The ground-state spin of Mn₁₆ as a Möbius ladder with 8 rungs

All 16 sites are Mn³⁺ (s = 2). H = Σ J Sᵢ·Sⱼ over 24 bonds (model values, cm⁻¹):
J = 12 on the path 1–2–…–16, 1–9, 1–16, 2–10, 3–11, 4–12, 5–13, 6–14, 7–15, 8–16
Without diagonalizing, which total spin from 0 to 32 has the least energy E(S)? M is the total Sᶻ.

Bounds are rounded outwards (lower ones down, upper ones up). Differences and the percentage come from the printed bounds.

Lieb–Mattis fails on the loop 1–2–3–4–5–6–7–8–9–1, with its 9 antiferromagnetic bonds. A best collinear state turns 2, 4, 6, 8, 9, 11, 13, 15 down and frustrates 1–16, 8–9, for an energy −1152 + 2×96 = −960 and |M| = 0. A matrix-product state certifies E(0) ≤ −1252.4. Any sector with a lower bound above that is out.

Split H − 60M into solvable pieces and their symmetry images, whose minima add up to a lower bound. S(A) sums the spins on the sites A, and a ⊗ b → c gives the sizes of two spins and of their sum. M′ is a piece's own M:
  6 S₁·S₂ − 12M′ is least at 2 ⊗ 2 → 1: 6×(−5) − 12×1 = −42 [16 images]
  6 S(1,8)·S(9,16) − 18M′ is least at 4 ⊗ 4 → 2: 6×(−17) − 18×2 = −138 [8 images]
Bonds in several pieces get their full J: 2×6 = 12 on 1–2, 1–9 (and bonds equivalent by symmetry). The pieces' fields total 2×18 + 2×12 = 60 on every site. The sum is −16×42 − 8×138 = −1776, so at M = S, E(S) ≥ −1776 + 60S. That reaches −1252.4 at S ≈ 8.73, and excludes S ≥ 9.

A moment bound minimizes ⟨H⟩ requiring only ⟨O†O⟩ ≥ 0 for spin polynomials O of a given degree (at degree 3, scalars and vectors on connected sites), and that S² acts as S(S+1) in the moments used. Optimality adds two facts about a sector's lowest state: ⟨[H, Sᵢ·Sⱼ×Sₖ]⟩ = 0, and ⟨[O, [H, O]]⟩ ≥ 0 for O = Σ c Sᵢ·Sⱼ. Certified bounds on E(S) (costs are for S = 0), with a dash where one wasn't run:
S | multiplets | degree 1 (8 moments, <0.1 s) ≥ | degree 2 (284, 0.4 s) ≥ | + optimality (284, 0.6 s) ≥ | + degree 3 (926, 3 s) ≥ | trial ≤
0 | 1.6×10⁸ | −1640.4 | −1264.7 | −1261.2 | −1254.3 | −1252.4
1 | 4.6×10⁸ | −1636.0 | −1260.4 | −1256.7 | −1250.2 | −1245.0
2 | 7.3×10⁸ | −1627.2 | −1251.5 | – | – | –
3 | 9.3×10⁸ | −1614.0 | −1237.9 | – | – | –
4 | 1.1×10⁹ | −1596.5 | −1219.8 | – | – | –
5 | 1.1×10⁹ | −1574.6 | −1197.0 | – | – | –
6 | 1.1×10⁹ | −1548.3 | −1169.5 | – | – | –
7 | 1.0×10⁹ | −1517.6 | −1137.3 | – | – | –
8 | 9.3×10⁸ | −1482.5 | −1100.4 | – | – | –
The spins not listed are already excluded.

Degree 1 removes none; degree 2 removes S = 2 to 8; optimality removes none; degree 3 removes S = 1. E(0) is enclosed to 1.9 cm⁻¹ (0.15% of 1252.4). So the ground state has S = 0, as the collinear state suggests. The lowest level of another spin lies between −1251.5 + 1252.4 = 0.9 and −1245 + 1254.3 = 9.3 cm⁻¹ higher.

Uncertified, symmetrized ⟨Sᵢ·Sⱼ⟩ at S = 0 in the last relaxation (trial state in brackets), for one bond of each symmetry class: −4.21 (−4.20) on 1–2, −4.64 (−4.64) on 1–9.